Choosing N-representability conditions beyond P, Q and G: 8 electrons in 6 orbitals of Co(CO)₄⁻

Co(CO)₄⁻, tetrahedral at the metal. Bond lengths in Å: C4–O5 1.15. We keep 8 electrons in 6 localized RHF/6-31G orbitals, and freeze the other 76. Filled in the mean field: 1 = sp(C4), 2 = π(C4–O5), 3 = π′(C4–O5), 4 = dxz(Co). Empty: 5 = π*(C4–O5), 6 = π*′(C4–O5).

H = Σ h_pq E_pq + ½ Σ (pq|rs)(E_pq E_rs − δ_qr E_ps), where E_pq = a_p†a_q + b_p†b_q, and a and b annihilate up and down electrons. Our bounds are for this finite model, defined by these rounded integrals, with h_pq = h_qp, (pq|rs) = (qp|rs) = (rs|pq) and all others zero. Repulsion integrals under 5 were replaced by their mean field. All energies are in millihartree.
h11 = −3125, h22 = −3326, h33 = −3326, h44 = −2200, h55 = −2830, h66 = −2828, h14 = −164, h24 = 41, h25 = 83, h26 = −5, h34 = −46, h35 = −5, h36 = 84, h45 = 88, h46 = −98, h56 = −20
(11|11) = 607, (11|22) = 346, (11|33) = 346, (11|44) = 334, (11|55) = 478, (11|66) = 478, (22|22) = 647, (22|33) = 591, (22|44) = 199, (22|55) = 469, (22|66) = 441, (33|33) = 647, (33|44) = 199, (33|55) = 441, (33|66) = 469, (44|44) = 547, (44|55) = 314, (44|66) = 315, (55|55) = 510, (55|66) = 471, (66|66) = 510
(12|12) = 14, (13|13) = 14, (14|14) = 16, (15|15) = 59, (16|16) = 59, (23|23) = 28, (25|25) = 121, (26|26) = 11, (35|35) = 11, (36|36) = 121, (45|45) = 22, (46|46) = 27, (56|56) = 20
(11|14) = 41, (11|24) = −15, (11|25) = 91, (11|34) = 16, (11|36) = 91, (11|45) = −23, (11|46) = 25, (22|14) = 14, (22|25) = −124, (22|36) = −106, (22|45) = −33, (22|46) = 33, (33|14) = 15, (33|25) = −106, (33|36) = −124, (33|45) = −30, (33|46) = 37, (44|14) = 15, (44|24) = 11, (44|25) = 48, (44|34) = −12, (44|36) = 48, (44|45) = 61, (44|46) = −67, (55|14) = 26, (55|24) = −10, (55|25) = 25, (55|34) = 9, (55|36) = 18, (55|45) = −21, (55|46) = 19, (66|14) = 26, (66|24) = −8, (66|25) = 18, (66|34) = 11, (66|36) = 25, (66|45) = −17, (66|46) = 24
(12|14) = −7, (12|15) = 28, (13|14) = 7, (13|16) = 28, (14|15) = −14, (14|16) = 15, (14|25) = 7, (14|36) = 7, (23|26) = −9, (23|35) = −9, (23|56) = 14, (24|25) = −10, (24|36) = −7, (24|45) = 6, (24|46) = −5, (25|34) = 8, (25|36) = 98, (26|35) = 11, (34|36) = 11, (34|45) = −5, (34|46) = 7, (45|46) = −20

How cheaply can we bound the energy E of the lowest singlet to within 0.2? The variational 2-RDM (two-electron reduced density matrix) lower bound, or bootstrap, is a semidefinite program. Its unknowns are the one- and two-body moments (expectation values), and it minimizes ⟨H⟩ under conditions that the true state meets. The moments that it finds, the minimizer, need not be those of any state. They can be taken real, and averaged over spin rotations. We start with the sum rules ⟨N⟩ = 8, ⟨E_pq N⟩ = 8⟨E_pq⟩ and ⟨S²⟩ = 0, and with ⟨O†O⟩ ≥ 0 for every O that removes two electrons (the P condition), adds two (Q) or moves one (G). At each step we try further conditions, going on to larger ones, up to a limit, if none gains much. We shortlist them by their results, and from that list keep the cheapest that meets the target, or else the cheapest that gains at least two thirds as much as the best.

For orbital 1, say, α1 = a1†a1, β1 = b1†b1, α1′ = 1 − α1, n1 = E11, m1 = 2 − n1, S1 is its spin, and z1, s1 and d1 project on zero, single and double occupation. A configuration lists the number of electrons in each orbital. The upper bound comes from a trial state, here the lowest singlet eigenvector, at −13647.143. Its main configurations, with their weights rounded down, are 222200 95.1%, 211211 1.8%, 220202 0.88%, 202220 0.88%, 022220 0.24%, 022202 0.24%. Numbers are computed in floating point unless they are called proved. Proved bounds are rounded outwards. Unproved energies and gains can be off by 1 in their last digit, as we round them so that they add up. Working uses the printed numbers, an expectation value given without working uses the unrounded moments, and a 0 may be a small number rounded.

Step 1. P, Q and G give −13649.304, which leaves a gap of 2.161. We show a few of the moments, rounded, in units of 10⁻⁴. We mostly pick ones that differ a lot from the trial state's, or that a test below depends on.
moment | meaning | trial state | minimizer
d5 | π*(C4–O5) doubly occupied | 131 | 174
z1 | sp(C4) empty | 53 | 58
n5n6 | electrons in π*(C4–O5) times electrons in π*′(C4–O5) | 239 | 359
S1·S3 | spin correlation of sp(C4) and π′(C4–O5) | 0 | −10
S1·S5 | spin correlation of sp(C4) and π*(C4–O5) | 0 | 9
S1·S6 | spin correlation of sp(C4) and π*′(C4–O5) | 0 | 9
E52² | a pair from π(C4–O5) to π*(C4–O5) | −1832 | −2083
Against the trial state, the minimizer changes the terms of H that move no electrons by +3.21. Among the others, it saves most on moving a pair from π(C4–O5) to π*(C4–O5) (−3.04), then a pair from π′(C4–O5) to π*′(C4–O5) (−3.00).
With K = n5 + n6 electrons excited, ⟨K(K − 1)⟩/⟨K⟩ would be 1 for double excitations alone. It is 1.05 in the trial state and 1.35 in the minimizer, whose excitations come in larger bunches.

To find the numbered tests, we scan thousands of simple inequalities at the minimizer, and pick a few that it breaks, favouring short ones with a large estimated gain.

(1) The spin of π*′(C4–O5) can couple to sp(C4) only while that holds one electron, and S1·S6 is −¾ in a singlet and ¼ in a triplet. So S1·S6 ≤ ¼ s1.
⟨¼ s1 − S1·S6⟩ = ¼(3) − 9 = −8.25, which is impossible. The trial state gives 0.1.

(2) W = S1·S3 − S1·S5 vanishes unless sp(C4) has an unpaired electron. If only orbital 3 has one too, W ≥ −¾, and if only 5 has, W ≥ −¼. If both have, W is 0 in the quartet and ±½√3 in the doublets. So, rounding down, W ≥ −⅞ s1.
⟨⅞ s1 + S1·S3 − S1·S5⟩ = ⅞(3) + (−10) − 9 ≈ −16.4, which is impossible. The trial state gives 0.2.

(3) X = α1′ + α3′ − β1′ takes integer values, so X(X − 1) ≥ 0.
⟨½X(X − 1)⟩ = ⟨β1′ − α1′β1′ + α1′α3′ − β1′α3′⟩ = 59 − 58 + 6 − 13 = −6, which is impossible. The trial state gives 0.1.

Erdahl's T1 condition is ⟨O†O + OO†⟩ ≥ 0 for any sum O of products of three annihilators. The three-body terms cancel. T2 is like T1, but for products of a creator followed by two annihilators. Braces limit O to some orbitals. Three sets in braces give the orbitals for each of O's three factors. Doublet or quartet limits O to that spin. We can ask that a few orbitals have a positive reduced density matrix, with only the electron numbers and spins that the other orbitals can complete. Its higher moments are new unknowns, shared with any other condition on those orbitals.
A condition's cost is its number of Lagrange multipliers: one for an equation or inequality, and r(r + 1)/2 for each spin block with r rows, which makes 2034 for P, Q and G. Its least eigenvalue is that of its matrix at the current minimizer, in the moments' units, with a row for each distinct product of operators. Its gain is the rise in the bound when we add it and solve again. A density matrix has a row for each allowed state. Higher moments are chosen to make the least eigenvalue as large as possible, even where kept conditions share them.
To search for good orbitals for a type of condition, we estimate the gains of many choices, solve with up to three of the most promising, and list the best. Other candidates may just take the orbitals of a numbered test. In all we solve with 15 conditions, and list 9.
condition | cost | least eigenvalue | gain
(1) alone | 1 | – | 0.050
density matrix of {1,3} | 15 | −1.3 | 0.043
(1) for every choice of orbitals | 30 | – | 0.156
density matrix of {4,5,6} | 91 | −3.0 | 0.224
density matrix of {1,3,5} | 91 | −1.3 | 0.125
quartet T2 on {3,4,6}†{2,5}{3,5,6} | 120 | −17 | 0.266
(2) for every choice of orbitals | 120 | – | 0.156
T1 on {2,3,5,6} | 220 | −0.39 | 0.000
density matrices of {1,2,3}, {1,5,6} and {4,5,6} | 273 | −3.0 | 0.777
We keep the density matrices of {1,2,3}, {1,5,6} and {4,5,6}, and the gap falls to 1.384.

Step 2. The unit is now 10⁻⁵.
moment | meaning | trial state | minimizer
z2 | π(C4–O5) empty | 993 | 1113
S2·S6 | spin correlation of π(C4–O5) and π*′(C4–O5) | 220 | 325
S3·S5 | spin correlation of π′(C4–O5) and π*(C4–O5) | 220 | 322
E52² | a pair from π(C4–O5) to π*(C4–O5) | −18323 | −19608
E63² | a pair from π′(C4–O5) to π*′(C4–O5) | −18333 | −19603

(4) This tests the amplitude for moving an electron from dxz(Co) to π*(C4–O5) with the T2 operators u = b2†a2a5, v = b6†a5a6 and w = b2†a2a4, writing (u,v) for ⟨u†v + vu†⟩.
(u,u) = ⟨α2β2′α5 + α2′β2α5′⟩ = ⟨α2′ − α2′β2′ − α2′α5 + β2′α5⟩ = 2141 − 1113 − 2127 + 1146 = 47
(v,v) = ⟨α5α6β6′ + α5′α6′β6⟩ = ⟨β6 + α5α6 − α5β6 − α6β6⟩ = 2594 + 570 − 848 − 1537 = 779
(w,w) = ⟨α2β2′α4 + α2′β2α4′⟩ = ⟨β2′ − α2′β2′ + α2′α4′ − β2′α4′⟩ = 2141 − 1113 + 49 − 69 = 1008
(u,v) = ⟨a2†b6†b2a6⟩ = −217
(u,w) = ⟨−a5†a4α2′ + a5†a4β2′⟩ = −(−18) + (−112) = −94
(v,w) = 0
For O = 12u + 3v + w, (O,O) = 144(47) + 9(779) + 1008 + 72(−217) + 24(−94) + 6(0) = −3093, which is impossible. The trial state gives 1935.

We solve with 20 conditions, and list 10.
condition | cost | least eigenvalue | gain
(4) with any coefficients | 6 | −22 | 0.010
quartet T2 on {3,4,6}†{2,5}{3,5,6} | 120 | −55 | 0.083
quartet T2 on {2,3,4,5,6}†{2,6}{5,6} | 120 | −62 | 0.046
T1 on {2,4,5,6} | 220 | −9.8 | 0.000
T2 on {2,3}†{5,6}{2,3,5,6} | 355 | −78 | 0.084
density matrices of {1,2,4}, {2,3,5}, {2,5,6} and {3,5,6} | 364 | −4.9 | 0.168
doublet T2 on {2,3}†{2,3,5}{2,5,6} | 406 | −86 | 0.119
quartet T2 on {2,3,4,5}†{2,3,4,6}{3,4,5,6} | 820 | −93 | 0.324
T1 on {1,2,3,5,6} | 875 | −52 | 0.028
T2 on {2,3}†{3,5,6}{2,3,4,5,6} | 1074 | −90 | 0.150
We keep quartet T2 on {2,3,4,5}†{2,3,4,6}{3,4,5,6}, and the gap falls to 1.060.

Step 3. The unit is now 10⁻⁴.
moment | meaning | trial state | minimizer
n5 | electrons in π*(C4–O5) | 478 | 502
n6 | electrons in π*′(C4–O5) | 483 | 511
S5·S6 | spin correlation of π*(C4–O5) and π*′(C4–O5) | −32 | −40
E63² | a pair from π′(C4–O5) to π*′(C4–O5) | −1833 | −1928
E62E53 | electrons from π(C4–O5) to π*′(C4–O5) and from π′(C4–O5) to π*(C4–O5) | 917 | 855

T2′ extends T2 by letting each of its two squares add its own single annihilators, on any of the same orbitals, to O.
We solve with 16 conditions, and list 8.
condition | cost | least eigenvalue | gain
T2 on {1,4}†{1,2,3}{1,5,6} | 731 | −1.7 | 0.013
doublet T2 on {1,3,4,6}†{1}{2,3,4,5,6} | 820 | −1.8 | 0.013
T1 on {1,2,3,5,6} | 875 | −3.1 | 0.005
density matrices of {1,2,4,5} and {2,3,5,6} | 1014 | −0.41 | 0.650
quartet T2 on {3,4,6}†{1,3,4,5,6}{2,3,4,5,6} | 1035 | −1.6 | 0.033
quartet T2 on {1,2,3,4,5,6}†{1,3,5,6}{2,3,5,6} | 1830 | −4.7 | 0.098
T2′ on {1,2,3}†{5,6}{1,2,3,5,6} | 1942 | −2.3 | 0.058
all of T1 | 2695 | −6.6 | 0.034
We keep the density matrices of {1,2,4,5} and {2,3,5,6}, and the gap falls to 0.410.

Step 4. The unit is now 10⁻⁵.
moment | meaning | trial state | minimizer
m4 | holes in dxz(Co) | 427 | 493
n5 | electrons in π*(C4–O5) | 4778 | 4913
z1 | sp(C4) empty | 531 | 557
E63 | an electron from π′(C4–O5) to π*′(C4–O5) | 3259 | 3288
E63E14 | electrons from π′(C4–O5) to π*′(C4–O5) and from dxz(Co) to sp(C4) | 1 | −177
Against the trial state, the minimizer changes the terms of H that move no electrons by +1.19. Among the others, it saves most on moving an electron from π′(C4–O5) to π*′(C4–O5) (−0.23), then a pair from sp(C4) to π*(C4–O5) (−0.22), then a pair from π′(C4–O5) to π*′(C4–O5) (−0.20).

(5) This tests the amplitude for moving an electron from sp(C4) to dxz(Co) with the T2 operators u = b1†a1a3, v = b1†a3a4 and w = b4†a1a6.
(u,u) = ⟨α1β1′α3 + α1′β1α3′⟩ = ⟨β1′ − α1′β1′ + α1′α3′ − β1′α3′⟩ = 561 − 557 + 17 − 18 = 3
(v,v) = ⟨β1′α3α4 + β1α3′α4′⟩ = ⟨β1′ − β1′α3′ − β1′α4′ + α3′α4′⟩ = 561 − 18 − 7 + 20 = 556
(w,w) = ⟨α1β4′α6 + α1′β4α6′⟩ = ⟨α1′ − α1′β4′ − α1′α6 + β4′α6⟩ = 561 − 7 − 289 + 142 = 407
(u,v) = ⟨−a4†a1β1′ + a4†a1α3′⟩ = −41 + (−12) = −53
(u,w) = ⟨−a6†b1†b4a3⟩ = 45
(v,w) = 0
For O = 13u + v − w, (O,O) = 169(3) + 556 + 407 + 26(−53) − 26(45) − 2(0) = −1078, which is impossible. The trial state gives 471.

We solve with 11 conditions, and list 10.
condition | cost | least eigenvalue | gain
(5) with any coefficients | 6 | −7.1 | 0.013
density matrices of {1,3,4}, {1,3,6} and {1,4,6} | 273 | −1.3 | 0.063
density matrices of {1,2,6}, {1,3,4}, {1,3,6} and {1,4,6} | 364 | −1.3 | 0.063
density matrix of {1,3,4,6} | 507 | −1.9 | 0.094
quartet T2 on {1,2,3,4,5,6}†{1,3,5,6}{2,3,5,6} | 1830 | −19 | 0.022
all of T1 | 2695 | −16 | 0.004
T2 on {1,4,6}†{1,2,3,4}{2,3,4,5,6} | 5274 | −28 | 0.025
T2 on {1,2,3,4,5,6}†{1,2,3,4,6}{1,2,3,4,6} | 13155 | −53 | 0.066
all of T2 | 27531 | −87 | 0.380
all of T2′ | 30201 | −149 | 0.380
We keep all of T2, and the gap falls to 0.030.

These four additions cost 29638, and meet the target. Leaving out each addition in turn would lose 0.000, 0.000, 0.014 and 0.380. So the density matrices of {1,2,4,5} and {2,3,5,6}, the costliest that the target can spare, could now be dropped, which would save 1014 and leave a gap of 0.044. For comparison, P, Q and G would leave 1.578 with all of T1 at a cost of 2695, or 0.044 with all of T2′ at a cost of 30201.

For the conditions that we kept, the Lagrange multipliers write H as a constant plus terms with nonnegative expectation values (a sum-of-squares certificate, too long to print). Rounding them and the trial state, checking in exact arithmetic and rounding the result outwards proves −13647.174 ≤ E ≤ −13647.143.
Evaluating the certificate in the trial state shows where the remaining gap is, rounded so as to add up: 0.001 in Q, 0.002 in the density matrices of {1,2,4,5} and {2,3,5,6} and 0.027 in all of T2. The other conditions have under 0.001 each.